Which orbitals give the best lower bound from a few operators: one C–N π bond and one N–H σ bond of protonated hydrogen cyanide with its N–H4 bond stretched to 1.15 Å

Protonated hydrogen cyanide (CH₂N⁺, SMILES C#[NH+]), with its N–H4 bond stretched from 1.02 to 1.15 Å. Bond lengths in Å: C–N 1.13. We keep 4 electrons in 4 localized RHF/def2-SVP orbitals, and freeze the other 10. Filled in the mean field: 1 = σ(N–H4), 2 = π(C–N). Empty: 3 = σ*(N–H4), 4 = π*(C–N).

Let a_p and b_p remove an up and a down electron from orbital p, and E_pq = a_p†a_q + b_p†b_q. Then H = Σ h_pq E_pq + ½ Σ (pq|rs) (E_pq E_rs − δ_qr E_ps) is defined by these rounded integrals, with h_pq = h_qp and (pq|rs) = (qp|rs) = (rs|pq). Any others are set to zero. That can drop small repulsion integrals, apart from their mean field, which we add to h. With that and the rounding, this H is only a model of the active space. Energies are in millihartree.
h11 = −2816, h22 = −2329, h33 = −1780, h44 = −1787, h13 = −296, h24 = 340
(11|11) = 753, (11|22) = 479, (11|33) = 640, (11|44) = 433, (22|22) = 564, (22|33) = 390, (22|44) = 529, (33|33) = 669, (33|44) = 352, (44|44) = 554
(12|12) = 32, (13|13) = 155, (14|14) = 34, (23|23) = 13, (24|24) = 150, (34|34) = 14
(11|13) = 87, (11|24) = −154, (22|13) = 114, (22|24) = −62, (33|13) = −25, (33|24) = −120, (44|13) = 102, (44|24) = 6
(12|14) = −30, (12|23) = 18, (12|34) = −19, (13|24) = −51, (14|23) = −18, (14|34) = 20, (23|34) = −13

E₀ is the lowest energy of this finite-basis H for 4 electrons with total spin 0. ⟨H⟩ is linear in the moments γ_pq = ⟨E_pq⟩ and Γ(pq|rs) = ⟨E_pq E_rs⟩ − δ_qr γ_ps, the spin-free one- and two-electron reduced density matrices (RDMs). As H is real, we can take the state to be real, with γ_pq = γ_qp and Γ(pq|rs) = Γ(rs|pq) = Γ(qp|sr). Minimizing ⟨H⟩ over all values of the moments that meet a chosen set of necessary conditions is a semidefinite program, and gives a lower bound (the variational 2-RDM method, or bootstrap).

Our operators are the excitations E_pq, the triplet excitations M_pq = √6 b_p†a_q, the singlet pairs S_pq = b_q a_p + b_p a_q, the triplet pairs T_pq = √6 a_q a_p, the hole pairs S† and T†, and c_p = √2 a_p and c†. The square roots only clear fractions. Averaging a state over all directions of its spin leaves γ and Γ unchanged, so we always do so, for trial states too. Then γ and Γ determine the averages of our operators' products. Normal ordering gives
⟨E_pq†E_rs⟩ = δ_pr γ_qs + Γ(qp|rs)
⟨M_pq†M_rs⟩ = 3δ_pr γ_qs − Γ(qp|rs) − 2Γ(qs|rp)
⟨S_pq†S_rs⟩ = Γ(pr|qs) + Γ(ps|qr)
⟨T_pq†T_rs⟩ = Γ(pr|qs) − Γ(ps|qr)
For holes, add 2δ_pq w_rs + 2δ_rs w_pq − δ_ps w_rq − δ_rq w_ps to each Γ(pq|rs), where w = δ − γ.

The N-representability conditions that we impose are:
- Sum rules, two for the number of electrons and one for the total spin: Σ γ_pp = 4, Σ_r Γ(pq|rr) = 3γ_pq and Σ_r Γ(pr|rq) = 0.
- Box bounds: 0 ≤ γ_pp ≤ 2, 0 ≤ Γ(pp|qq) ≤ 4, and any other γ is within ±1 and Γ within ±2.
- ⟨A†A⟩ ≥ 0 for each single operator A above.
- The square O†O has ⟨O†O⟩ ≥ 0 for every real combination O of the operators in a chosen basis, so that their moment matrix ⟨A†B⟩ is positive semidefinite. It has a block for each type of operator, and the constant 1 counts as type E. Complete blocks give the P (S, T), Q (S†, T†) and G (E, M) conditions.

This H is small enough to diagonalize, so we do that first. To make a trial state, we take the main kets of the exact lowest state, and optimize and round their amplitudes. This trial state, which we don't normalize, gives an upper bound. In its kets, pq creates the singlet pair a_p†b_q† + a_q†b_p†, and pp creates a_p†b_p†.
ψ = 200|11 22⟩ − 33|11 44⟩ − 18|22 33⟩ − 5|12 34⟩ + 4|11 24⟩ − 3|22 44⟩ + 3|33 44⟩ − 2|13 22⟩ + 2|13 24⟩
Its energy is U ≈ −7165.181, and its correlation energy, counted from its first ket, is 44. The orbitals hold 1.98, 1.94, 0.02 and 0.06 electrons. By the gap we mean U minus the lower bound, and by a gain or loss a rise or fall of the lower bound. We also solve with complete blocks beforehand, and use that bound and E₀ to judge our progress and decide when to stop.

We start with an empty basis. The bound is then −10757.

A complete block is the same condition in any orbitals, but a few operators are not, and nor are the box bounds. We add up to 26 operators in these orbitals, and then start again in atom-centred orbitals that span the same space. To set that budget, we made a first run in each set of orbitals, not shown here. Each could go past 14 operators while its gap was still large, but had to stop once it had 26 or more. They added 26 and 26 respectively. We took the smallest number, but at least 14. At each step we look for single operators or small groups that would rule out the current minimizer, and shortlist them, mainly by cheap estimates that use ψ. We try each candidate by solving again, and keep the one that raises the bound most per operator. Those that we show or work through are picked afterwards: the winner, and a sample that favours large gains and violations. Choices are made before rounding, and ties or very near ties are broken arbitrarily. Gains, losses and computed bounds follow from the rounded gaps, so a very small gain or loss shows as zero. Moments, matrix entries, weights and other diagnostics are each rounded from unrounded values, so they can disagree in the last digits, or show as zero when small. Numbers are computed in floating point unless they are called proved. Proved bounds are rounded outwards, and the windows between them come from the printed numbers, as do percentages. By the minimizer we mean the optimal moments, taken near their analytic centre if they aren't unique.

In tables, O combines the new operators, and perhaps some already in the basis, so that its square has a negative average at the minimizer.

Steps 1 to 3, showing only what we keep:
step | gap | add | O | ⟨O†O⟩ | in ψ | gain
1 | 3592 | S12†, S14†, S23†, S34† | S12† − S14† + S23† − 0.9 S34† | −44 | 1.5 | 1252
2 | 2340 | S13, S33 | S13 − S33 | −8.0 | 0.03 | 448
3 | 1892 | S11, S22, S24, S44 | S33 + 0.8 S11 + 0.8 S22 − 0.7 S24 + 0.7 S44 | −38 | 3.7 | 1424

The dual solution is a certificate: it writes ⟨H⟩ as the bound plus nonnegative terms, such as weighted squares. A term's slack is its value in ψ, so the slacks add up to the gap and show where the bound, or ψ, falls short. In a tight certificate, an operator's square can therefore have a large weight only if the operator nearly annihilates ψ. A certificate's split into squares isn't unique, so squares that we quote in different places can come from different splits.

Step 4. The gap is 468. We try 22 candidates, and show 11.
Slack in each block or other part of the certificate, leaving out any that rounds to zero: box bounds 381, single operators 7, S 52, S† 28.
Terms with most slack, taking at most one from each block: 64(2 + Γ(12|43)) has 130; 66(2 − Γ(13|24)) has 126.
(a) The minimizer has Γ(12|43) = −2 (0.03 in ψ; coefficient −38 in ⟨H⟩, counting every term with this moment), Γ(13|42) = 1.99 (−0.02 in ψ; coefficient −102 in ⟨H⟩), Γ(11|44) = 0.13, Γ(14|41) = −0.06, Γ(22|33) = 0.06 and Γ(23|32) = −0.03. For O = T14 + T23,
⟨O†O⟩ = [Γ(11|44) − Γ(14|41)] + [Γ(22|33) − Γ(23|32)] + 2[Γ(12|43) − Γ(13|42)] = 0.19 + 0.09 − 7.98 = −7.70, against 0.33 in ψ.
Adding T14 and T23 would constrain Γ(12|43), whose box-bound term has slack 130. They gain 123.
(b) The minimizer has Γ(12|23) = 2 (0.02 in ψ; coefficient 36 in ⟨H⟩), Γ(23|34) = 1.79 (0.00 in ψ; coefficient −26 in ⟨H⟩), γ11 = 1.97, γ13 = −0.06, γ33 = 0.03, Γ(12|21) = −1.88 and Γ(34|43) = 0. For O = E21 − E23 + E43,
⟨O†O⟩ = [γ11 + Γ(12|21)] + [γ33 + Γ(23|32)] + [γ33 + Γ(34|43)] − 2[γ13 + Γ(12|23)] + 2Γ(12|43) − 2Γ(23|34) = 0.09 + 0.00 + 0.03 − 3.88 − 4.00 − 3.58 = −11.34, against 0.1 in ψ.
Adding E21, E23 and E43 would constrain Γ(12|43) and Γ(12|23), whose box-bound terms have slack 130 + 47 = 177. They gain 218.
Gains from other candidates: E12, E14 and E34 → 201; E13 and E42 → 113; E24 and E31 → 104; M12 and M21 → 37; M12 and M34 → 121; M13, M22 and M24 → 175; T14, T23 and T34 → 194; T12†, T14† and T23† → 194; T14† and T23† → 123.
We keep E21, E23 and E43. Since E21 puts an electron into the nearly full π(C–N), it nearly annihilates ψ, and its square averages to only 0.060 there. The new certificate has E21 in the square of E43 + 0.82 E21 − 0.44 E23, with weight 39.

Step 5. The gap is 249.8. We try 22 candidates, and show 7.
Slack by part: box bounds 132, single operators 6, E 4, S 60, S† 48.
add | O | ⟨O†O⟩ | in ψ | gain
E12 | E12 − E43 | −3.8 | 0.04 | 25.7
E34 | E21 − E34 | −3.7 | 0.12 | 3.9
E41 | E23 + 0.6 E41 | −1.7 | 0.73 | 83.3
M12, M21 | M12 − M21 | −11 | 0.2 | 24.2
S23, S34 | S23 − S34 | −2.4 | 0.03 | 33.6
S11†, S22† | S11† + S22† | −7.3 | 0.16 | 24.2
T12†, T34† | T12† − 0.5 T34† | −2.6 | 1.4 | 107.6
We keep E41, which moves an electron from σ(N–H4) to π*(C–N). The new certificate has E41 in the square of E23 + 0.33 E41 − 0.03 E21 − 0.03 E43, with weight 101.

Step 6. The gap is 166.5. We try 22 candidates, and show 9.
Slack by part: box bounds 4, single operators 12, E 27, S 65, S† 59.
(a) The minimizer has Γ(12|34) = 2 (0.00 in ψ; coefficient −38 in ⟨H⟩), γ33 = 0.14, γ44 = 0.08, Γ(11|44) = 0.08, Γ(14|32) = −1.97, Γ(14|41) = −0.02, Γ(22|33) = 0.14 and Γ(23|32) = 0.07. For O = M14 + M23,
⟨O†O⟩ = [3γ44 − 2Γ(11|44) − Γ(14|41)] + [3γ33 − 2Γ(22|33) − Γ(23|32)] − 2[2Γ(12|34) + Γ(14|32)] = 0.10 + 0.07 − 4.06 = −3.89, against 0.01 in ψ.
Adding M14 and M23 gains 3.9.
(b) The minimizer has Γ(12|12) = −1.79 (0.00 in ψ; coefficient 32 in ⟨H⟩). For A = S22†, B = S11† and C = S24†,
⟨A†A⟩ = 4 − 4γ22 + 2Γ(22|22) = 0
⟨A†B⟩ = 2Γ(12|12) = −3.57, ⟨B†B⟩ = 4 − 4γ11 + 2Γ(11|11) = 0.01
⟨A†C⟩ = −2γ24 + 2Γ(22|24) = −1.49, ⟨B†C⟩ = 2Γ(12|14) = −0.24, ⟨C†C⟩ = 2 − γ22 − γ44 + Γ(22|44) + Γ(24|42) = 0.08
So O = A + 0.9B + 0.4C has ⟨O†O⟩ = −7.8, against 0.16 in ψ.
Adding S11†, S22† and S24† gains 73.7, though none of them helps alone.
(c) The minimizer has Γ(24|33) = 1.45 (0.00 in ψ; coefficient −240 in ⟨H⟩), Γ(23|34) = 0.04, Γ(33|44) = 0 and Γ(34|43) = 0. For O = S34 − 0.9 S23,
⟨O†O⟩ = [Γ(33|44) + Γ(34|43)] + 0.81[Γ(22|33) + Γ(23|32)] − 1.8[Γ(23|34) + Γ(24|33)] = 0.00 + 0.17 − 2.68 = −2.51, against 0.02 in ψ.
Adding S23 and S34 gains 41.6, though neither helps alone.
Gains from other candidates: E12 → 23.5; M12 and M14 → 32.2; M12 and M21 → 22.2; M24 and M33 → 41.0; S22† and S24† → 41.7; T12† and T14† → 33.7.
We keep S11†, S22† and S24†. Since S22† puts an electron into the nearly full π(C–N), it nearly annihilates ψ, and its square averages to only 0.11 there. The new certificate has S22† in the square of S22† + 0.63 S24† + 0.13 S11†, with weight 38, and its cross terms with S22† supply 20 of the coefficient 32 of Γ(12|12) in ⟨H⟩.

Step 7. The gap is 92.8. We try 22 candidates.
Terms with most slack: the square of E23 + 0.38 E43 + 0.36 E41 + 0.22 E21 with weight 92 has 24; the square of S12† − 0.33 S34† − 0.28 S14† + 0.17 S23† with weight 156 has 22.
As a check, we then solve for each operator not yet in block E, with these gains: the constant → 0.0; E11 → 0.0; E12 → 4.5; E13 → 0.0; E14 → 4.0; E22 → 0.0; E24 → 0.0; E31 → 0.0; E32 → 4.1; E33 → 0.0; E34 → 4.1; E42 → 0.0; E44 → 0.0.
And for each not yet in block S†: S13† → 2.3; S33† → 18.4; S44† → 10.2.
The best of these is also the best of our candidates. We keep S33†, which puts a singlet pair into σ*(N–H4). To see why S11† and S33† go together, note that S11†|22 33⟩ = S33†|11 22⟩. These kets have amplitudes −18 and 200 in ψ, so they cancel in S11† + 0.09 S33†. Its square averages to 0.00090 in ψ, against 0.033 for S11† alone. The new certificate has S33† in the square of S11† + 0.15 S33† − 0.09 S24† + 0.07 S22†, with weight 158, and its cross terms with S33† supply 93 of the coefficient 155 of Γ(13|13) in ⟨H⟩.

Step 8. The gap is 74.4. We try 22 candidates, and show 9.
(a) The minimizer has Γ(12|34) = 1.99 (0.00 in ψ; coefficient −38 in ⟨H⟩), γ22 = 1.88, γ33 = 0.09, Γ(12|21) = −1.77 and Γ(34|43) = −0.03. For O = E12 − E43,
⟨O†O⟩ = [γ22 + Γ(12|21)] + [γ33 + Γ(34|43)] − 2Γ(12|34) = 0.11 + 0.06 − 3.98 = −3.81, against 0.04 in ψ.
Adding E12 gains 4.3.
(b) The minimizer has Γ(22|22) = 1.77 (1.94 in ψ), γ22 = 1.882, γ44 = 0.11, Γ(24|24) = −0.44 and Γ(44|44) = 0.11. For O = S22† + 0.2 S44†,
⟨O†O⟩ = [4 − 4γ22 + 2Γ(22|22)] + 0.04[4 − 4γ44 + 2Γ(44|44)] + 0.8Γ(24|24) = 0.012 + 0.151 − 0.352 = −0.189, against 0.005 in ψ.
Adding S44† gains 19.2.
Gains from other candidates: E14 → 4.1; E32 → 4.0; M12 and M43 → 4.0; M21 and M34 → 3.7; M23 and M41 → 16.7; S12 and S34 → 14.5; T12† and T34† → 18.0.
We keep S44†, which puts a singlet pair into π*(C–N). Note that S22†|11 44⟩ = S44†|11 22⟩. These kets have amplitudes −33 and 200 in ψ, so they cancel in S22† + 0.17 S44†. Its square averages to 0.0001 in ψ, against 0.11 for S22† alone. The new certificate has S44† in the square of S22† + 0.25 S11† + 0.18 S44† + 0.14 S24† + …, with weight 126, and its cross terms with S44† supply 88 of the coefficient 150 of Γ(24|24) in ⟨H⟩.

Steps 9 to 14, showing only what we keep:
step | gap | add | O | ⟨O†O⟩ | in ψ | gain
9 | 55.2 | S13† | S13† − 0.9 S11† − 0.2 S33† | −0.58 | 0.054 | 7.5
10 | 47.7 | E34 | E21 − E34 | −3.9 | 0.12 | 4.0
11 | 43.7 | E13, E42 | E13 − 0.4 E42 | −0.27 | 0.26 | 18.0
12 | 25.73 | E31 | E13 + 0.2 E31 − 0.2 E42 | −0.050 | 0.073 | 10.95
13 | 14.78 | E24 | E24 − 0.9 E13 + 0.3 E42 | −0.14 | 0.051 | 6.14
14 | 8.64 | E22 | E13 + 0.1 E31 − 0.06 E42 + 0.05 E22 | −0.0091 | 0.0071 | 1.95

With 26 operators added, the bound is −7171.87 and the gap is 6.69.

The sum-of-squares certificate for the conditions that we chose, rounded to rational numbers and verified in exact arithmetic, proves E₀ ≥ −7171.88. These are some of its main squares:
weight | operator | slack
283 | E13 − 0.17 E24 + 0.12 E31 − 0.08 E42 + … | 0.4
174 | E24 + 0.16 E42 − 0.05 E31 + … | 0.1
63 | S22† + 0.35 S24† + 0.17 S44† + 0.14 S13† + … | 0.1
Note that E13|22 33⟩ = E31|11 22⟩. These kets have amplitudes −18 and 200 in ψ, so they cancel in E13 + 0.09 E31. Its square averages to 0.0043 in ψ, against 0.020 for E13 alone.

With the trial state, we have proved −7171.88 ≤ E₀ ≤ −7165.18, a window of 6.70, or 15% of ψ's correlation energy. Our earlier diagonalization gave E₀ ≈ −7165.30, so the lower bound is off by 6.58 and the upper by 0.12.

Now take atom-centred orbitals. In terms of the first set of orbitals χ, they are:
1 = sp(N→H4) ≈ 0.85χ1 + 0.53χ3
2 = s(H4) ≈ 0.53χ1 − 0.85χ3
3 = p(C) ≈ 0.61χ2 + 0.79χ4
4 = p(N) ≈ 0.79χ2 − 0.61χ4
The integrals are rounded afresh, so E₀ may change a little:
h11 = −2790, h22 = −1807, h33 = −1662, h44 = −2455, h12 = −337, h34 = −176
(11|11) = 926, (11|22) = 500, (11|33) = 337, (11|44) = 720, (22|22) = 777, (22|33) = 214, (22|44) = 383, (33|33) = 647, (33|44) = 387, (44|44) = 757
(12|12) = 14, (13|13) = 5, (14|14) = 85, (24|24) = 4, (34|34) = 7
(11|12) = −6, (11|34) = −22, (22|12) = 17, (22|34) = −7, (33|12) = −2, (44|12) = −15, (44|34) = −8
(13|14) = −12

As before, we first diagonalize H, solve with complete blocks, and make a trial state:
ψ = 50|11 34⟩ + 45|11 44⟩ + 37|12 34⟩ + 36|12 44⟩ + 28|11 33⟩ + 18|22 44⟩ + 17|12 33⟩ + 16|22 34⟩ + 7|22 33⟩ + 3|14 23⟩ − 2|33 44⟩
Its energy is U ≈ −7166.315, and its correlation energy, counted from the determinant of its most occupied natural orbitals, is 44. The orbitals hold 1.41, 0.59, 0.79 and 1.21 electrons.

With the same starting basis, the bound is −8017.

Step 1. The gap is 851. We try 22 candidates, and show 11.
Terms with most slack: 85(2 + Γ(14|14)) has 169; 38(2 + Γ(12|22)) has 85.
(a) The minimizer has Γ(13|14) = 2 (0.01 in ψ; coefficient −24 in ⟨H⟩), γ11 = 1, γ33 = 1, Γ(11|33) = 2, Γ(11|44) = 0, Γ(13|31) = −1 and Γ(14|41) = 0. For O = M13 + 0.8 M41,
⟨O†O⟩ = [3γ33 − 2Γ(11|33) − Γ(13|31)] + 0.64[3γ11 − 2Γ(11|44) − Γ(14|41)] − 4.8Γ(13|14) = 0.00 + 1.92 − 9.60 = −7.68, against 1.7 in ψ.
Adding M13 and M41 would constrain Γ(13|14), whose box-bound term has slack 48. They gain 48.
(b) The minimizer has Γ(13|41) = 2 (−0.64 in ψ; coefficient −24 in ⟨H⟩), Γ(14|14) = −2 (−0.01 in ψ; coefficient 85 in ⟨H⟩), γ34 = 1 and γ44 = 1. For O = E13 − 0.9 E14 − 0.7 E41,
⟨O†O⟩ = [γ33 + Γ(13|31)] + 0.81[γ44 + Γ(14|41)] + 0.49[γ11 + Γ(14|41)] − 1.8[γ34 + Γ(13|41)] − 1.4Γ(13|14) + 1.26Γ(14|14) = 0.00 + 0.81 + 0.49 − 5.40 − 2.80 − 2.52 = −9.42, against 0.27 in ψ.
Adding E13, E14 and E41 would constrain Γ(14|14), Γ(13|41), Γ(13|14) and γ34, whose box-bound terms have slack 169 + 61 + 48 + 30 = 308. They gain 205.
(c) The minimizer has Γ(11|11) = 0 and Γ(44|44) = 0. For O = S11† + S44†,
⟨O†O⟩ = [4 − 4γ11 + 2Γ(11|11)] + [4 − 4γ44 + 2Γ(44|44)] + 4Γ(14|14) = 0.00 + 0.00 − 8.00 = −8.00, against 0.52 in ψ.
Adding S11† and S44† would constrain Γ(14|14), whose box-bound term has slack 169. They gain 170.
Gains from other candidates: M11, M21 and M22 → 107; M11, M33 and M34 → 111; M11 and M34 → 69; M14 and M41 → 85; M21 and M22 → 96; M33 and M34 → 48; S11 and S44 → 162; S33† and S34† → 48.
We keep S11† and S44†. The new certificate has S44† in the square of S11† + 0.91 S44†, with weight 23, and its cross terms with S44† supply all of the coefficient 85 of Γ(14|14) in ⟨H⟩.

Step 2. The gap is 681. We try 22 candidates, and show 13.
(a) The minimizer has Γ(33|34) = −2 (0.32 in ψ; coefficient 0 in ⟨H⟩), γ33 = 1, γ34 = 1, γ44 = 1, Γ(33|33) = 0, Γ(33|44) = 1 and Γ(34|43) = 1. For O = M34 − 0.8 M33,
⟨O†O⟩ = [3γ44 − 2Γ(33|44) − Γ(34|43)] + 0.64[3γ33 − 3Γ(33|33)] − 1.6[3γ34 − 3Γ(33|34)] = 0.00 + 1.92 − 14.40 = −12.48, against 0.1 in ψ.
Adding M33 and M34 would constrain Γ(33|34) and γ34, whose box-bound terms have slack 35 + 30 = 65. They gain 47.
(b) The minimizer has Γ(12|12) = −2 (0.31 in ψ; coefficient 14 in ⟨H⟩), γ11 = 1, γ22 = 1, Γ(11|11) = 0 and Γ(22|22) = 0. For O = S11† + S22†,
⟨O†O⟩ = [4 − 4γ11 + 2Γ(11|11)] + [4 − 4γ22 + 2Γ(22|22)] + 4Γ(12|12) = 0.00 + 0.00 − 8.00 = −8.00, against 3.3 in ψ.
Adding S22† would constrain Γ(12|12) and Γ(24|24), whose box-bound terms have slack 32 + 8 = 40. It gains 36.
(c) The minimizer has Γ(13|14) = 2 (0.01 in ψ; coefficient −24 in ⟨H⟩). For O = S11† − 0.8 S34†,
⟨O†O⟩ = [4 − 4γ11 + 2Γ(11|11)] + 0.64[2 − γ33 − γ44 + Γ(33|44) + Γ(34|43)] − 3.2Γ(13|14) = 0.00 + 1.28 − 6.40 = −5.12, against 1.0 in ψ.
Adding S34† would constrain Γ(13|14), γ34 and Γ(34|44), whose box-bound terms have slack 48 + 30 + 1 = 79. It gains 49.
Gains from other candidates: E13 and E14 → 70; E14 and E31 → 43; M11 and M43 → 66; M12 and M22 → 68; M13 and M31 → 10; M13 and M41 → 48; M21 and M22 → 96; S13 and S14 → 90; S12† → 8; S33† → 24.
We keep S34†, which puts a singlet pair into p(C) and p(N).

Step 3. The gap is 632. We try 22 candidates, and show 7.
Terms with most slack: 38(2 + Γ(12|22)) has 85; 686(1 − γ12) has 74.
The off-diagonal moments that lower the minimizer's energy most, relative to ψ, are Γ(12|22) = −2 (0.22 in ψ; coefficient 34 in ⟨H⟩), γ12 = 1 (0.89 in ψ; coefficient −674 in ⟨H⟩), Γ(13|41) = 2 (−0.64 in ψ; coefficient −24 in ⟨H⟩) and Γ(12|12) = −2 (0.31 in ψ; coefficient 14 in ⟨H⟩).
add | O | ⟨O†O⟩ | in ψ | gain
M12, M22 | M12 − 0.8 M22 | −7.7 | 2.3 | 66
M13, M31 | M13 − M31 | −12 | 3.0 | 10
M21, M22 | M21 − 0.9 M22 | −14 | 0.4 | 93
S13, S14 | S14 − 0.9 S13 | −6.4 | 0.10 | 92
S22† | S11† + S22† | −7.9 | 3.3 | 36
S33† | S33† + 0.8 S34† | −8.3 | 0.04 | 101
T13†, T14† | T14† + 0.6 T13† | −2.5 | 0.10 | 62
We keep S33†, which puts a singlet pair into p(C). The new certificate has S33† in the square of S33† + 0.2 S34† + 0.04 S44† + 0.03 S11†, with weight 49, and its cross terms with S33† supply all of the coefficient 7 of Γ(34|34) in ⟨H⟩.

Step 4. The gap is 531. We try 22 candidates, and show 10.
(a) The minimizer has Γ(12|12) = −2 (0.31 in ψ; coefficient 14 in ⟨H⟩), γ11 = 1.20, γ22 = 0.91, Γ(11|11) = 0.57 and Γ(22|22) = 0. For O = S11† + S22†,
⟨O†O⟩ = [4 − 4γ11 + 2Γ(11|11)] + [4 − 4γ22 + 2Γ(22|22)] + 4Γ(12|12) = 0.34 + 0.36 − 8.00 = −7.30, against 3.3 in ψ.
Adding S22† would constrain Γ(12|12) and Γ(24|24), whose box-bound terms have slack 32 + 8 = 40. It gains 34.
(b) For O = S22 + 0.9 S11,
⟨O†O⟩ = 2Γ(22|22) + 1.62Γ(11|11) + 3.6Γ(12|12) = 0.00 + 0.92 − 7.20 = −6.28, against 2.8 in ψ.
Adding S11 and S22 would constrain Γ(12|12), whose box-bound term has slack 32. They gain 28.
(c) The minimizer has Γ(12|22) = −2 (0.22 in ψ; coefficient 34 in ⟨H⟩), Γ(22|44) = 1.71 (0.74 in ψ), Γ(12|44) = 2 (1.09 in ψ; coefficient −30 in ⟨H⟩), γ44 = 0.91, Γ(12|21) = 0.52 and Γ(44|44) = 0. For O = E12 + E22 − E44,
⟨O†O⟩ = [γ22 + Γ(12|21)] + [γ22 + Γ(22|22)] + [γ44 + Γ(44|44)] + 2Γ(12|22) − 2Γ(12|44) − 2Γ(22|44) = 1.43 + 0.91 + 0.91 − 4.00 − 4.00 − 3.42 = −8.17, against 0.35 in ψ.
Adding E12, E22 and E44 would constrain Γ(12|22) and Γ(12|44), whose box-bound terms have slack 85 + 24 = 109. They gain 136.
Gains from other candidates: E32 and E42 → 34; M12 and M22 → 58; M21 and M22 → 83; M21, M22 and M34 → 118; M23 and M24 → 68; M31 and M41 → 38; S12 and S22 → 75.
We keep E12, E22 and E44.

Step 5. The gap is 395. We try 23 candidates, and show 9.
Terms with most slack: 686(1 − γ12) has 74; the square of S33† + 0.62 S11† + 0.27 S44† + 0.11 S34† with weight 34 has 44; 24(2 + Γ(23|42)) has 41.
Off the diagonal, the energy is lowered most by γ12 = 1 (0.89 in ψ; coefficient −674 in ⟨H⟩), Γ(12|12) = −2 (0.31 in ψ; coefficient 14 in ⟨H⟩), Γ(13|41) = 0.68 (−0.64 in ψ; coefficient −24 in ⟨H⟩) and Γ(11|34) = 2 (1.31 in ψ; coefficient −44 in ⟨H⟩).
add | O | ⟨O†O⟩ | in ψ | gain
E11, E21 | E12 − 0.7 E11 + 0.7 E21 | −6.1 | 0.74 | 82
M22, M34 | M34 − 0.9 M22 | −6.6 | 2.9 | 42
M22, M43 | M22 − M43 | −6.9 | 1.9 | 32
M23, M24 | M23 − M24 | −7.3 | 0.29 | 53
M24, M42 | M42 − 0.9 M24 | −9.2 | 2.6 | 7
S13, S14 | S14 − 0.9 S13 | −3.4 | 0.10 | 39
S22, S44 | S22 + S44 | −8.0 | 1.4 | 8
S23, S24 | S23 + S24 | −3.8 | 1.1 | 37
S22† | S11† + 0.8 S22† | −4.5 | 2.4 | 32
We keep E11 and E21. The operator E11 − 1.6 E12 takes an electron from the antibonding combination of sp(N→H4) and s(H4), φ1 − 1.6φ2 (where φ_p is orbital p), which holds only 0.019 electrons. So its square averages to only 0.094 in ψ, against 2.3 for E11 alone. The new certificate has E11 in the square of E12 + 0.98 E22 − 0.59 E44 − 0.37 E11, with weight 72.

Step 6. The gap is 313. We try 24 candidates, and show 10.
add | O | ⟨O†O⟩ | in ψ | gain
1 | E12 + 0.7 E21 − 1.1 | −1.2 | 0.31 | 112
E33 | E33 − 0.8 E12 − 0.6 E21 | −3.7 | 0.68 | 112
M11, M34 | M11 + M34 | −4.0 | 3.2 | 22
M22, M43 | M43 − 0.9 M22 | −5.1 | 1.6 | 33
M23, M24 | M23 − M24 | −7.4 | 0.29 | 50
M24, M42 | M42 − 0.9 M24 | −8.3 | 2.6 | 6
S13, S14 | S14 − 0.9 S13 | −3.4 | 0.10 | 45
S33, S34 | S33 − 0.7 S34 | −1.8 | 0.05 | 65
S22† | S44† + 0.9 S22† | −4.7 | 1.8 | 13
T13†, T14† | T14† + 0.9 T13† | −1.6 | 0.09 | 18
We keep the constant.

Steps 7 to 10, showing only what we keep:
step | gap | add | O | ⟨O†O⟩ | in ψ | gain
7 | 201.4 | E34 | E11 − 0.8 E12 − 0.8 E34 | −1.5 | 0.59 | 75.9
8 | 125.5 | M23, M24 | M23 − M24 | −3.9 | 0.29 | 43.0
9 | 82.5 | E43 | E44 − 0.9 E43 − 0.3 E34 | −0.26 | 0.16 | 16.1
10 | 66.4 | S22† | S44† + 0.9 S22† | −5.6 | 1.8 | 6.8

Step 11. The gap is 59.6. We try 22 candidates, and show 5.
Slack by part: single operators 16, E 21, M 3, S† 20.
Terms with most slack: the square of S11† + 0.58 S44† + 0.11 S33† + 0.03 S22† + … with weight 43 has 20; the square of S14† with weight 78 has 14.
Off the diagonal, the energy is lowered most by γ12 = 0.914 (0.891 in ψ; coefficient −674 in ⟨H⟩), Γ(14|14) = −0.14 (−0.01 in ψ; coefficient 85 in ⟨H⟩), Γ(14|41) = −1.00 (−0.87 in ψ; coefficient 85 in ⟨H⟩) and γ34 = 0.942 (0.923 in ψ; coefficient −352 in ⟨H⟩).
Gains from some candidates: E13 and E14 → 1.6; M42 → 1.4; S22, S34 and S44 → 1.6; S33 and S34 → 3.9; S12† → 2.4.
A larger group can help where its members can't. So when progress is slow, we may also add many of a block's operators at once, and repeatedly drop those that the certificate needs least. Of the groups along the way that are small enough for one step (never over 14) and keep over 15% of the gain that the pruning starts with, we take the one that gains most per operator. Blocks that are hardly violated or lack fewer than four operators are left out. A dash means that the operators added gain too little to be worth pruning, or that pruning left no such group.
block | lowest eigenvalue if complete | missing operators | gain from all | group left by pruning | its gain | per operator
E | −0.57 | 9 | 22.9 | E14, E24, E33, E41, E42 | 15.5 | 3.1
M | −1.6 | 14 | 52.9 | M12, M21, M22, M33, M42, M44 | 44.9 | 7.5
S | −0.91 | 10 | 50.6 | S11, S12, S13, S14, S22, S23, S24, S33, S34, S44 | 50.6 | 5.1
S† | −0.59 | 5 | 32.0 | S12†, S13†, S14†, S23†, S24† | 32.0 | 6.4
T | −0.44 | 6 | 0.5 | – | – | –
T† | −0.44 | 6 | 0.5 | – | – | –
We keep M12, M21, M22, M33, M42 and M44.

Steps 12 to 14, showing only what we keep:
step | gap | add | O | ⟨O†O⟩ | in ψ | gain
12 | 14.71 | M43 | M12 + 0.9 M43 + 0.4 M21 | −1.7 | 0.38 | 3.92
13 | 10.79 | M34 | M34 − 0.9 M12 + 0.9 M44 | −0.59 | 0.24 | 1.32
14 | 9.47 | S22, S34, S44 | S44 − 0.9 S34 + 0.8 S22 | −0.29 | 0.13 | 1.86

With 26 operators added, the bound is −7173.93 and the gap is 7.61.

The sum-of-squares certificate for the conditions that we chose, rounded to rational numbers and verified in exact arithmetic, proves E₀ ≥ −7173.93. These are some of its main squares:
weight | operator | slack
573 | E22 + 0.8 E11 + 0.48 E44 − 2.28 + … | 0.7
201 | E11 + 0.71 E44 − 0.58 E12 − 1.86 + … | 0.7
183 | M44 + 0.83 M33 + 0.82 M22 + 0.48 M12 + … | 1.7
The sum E11 + E22 counts the electrons in sp(N→H4) and s(H4) together, and that number fluctuates much less than its parts: its variance is 0.0009 in ψ, against 0.35 for E22 alone.

With the trial state, we have proved −7173.93 ≤ E₀ ≤ −7166.31, a window of 7.62, or 17% of ψ's correlation energy. Our earlier diagonalization gave E₀ ≈ −7166.46, so the lower bound is off by 7.47 and the upper by 0.15.

Each set of orbitals has its own trial state, and complete blocks would leave them gaps of 2.094 and 2.065. So to compare them, we give how far each gap is above that:
operators added, at most | localized orbitals | atom-centred orbitals
0 | 3590 | 849
5 | 2338 | 529
10 | 466 | 199.3
16 | 164.4 | 57.5
21 | 41.6 | 12.64
26 | 4.60 | 5.54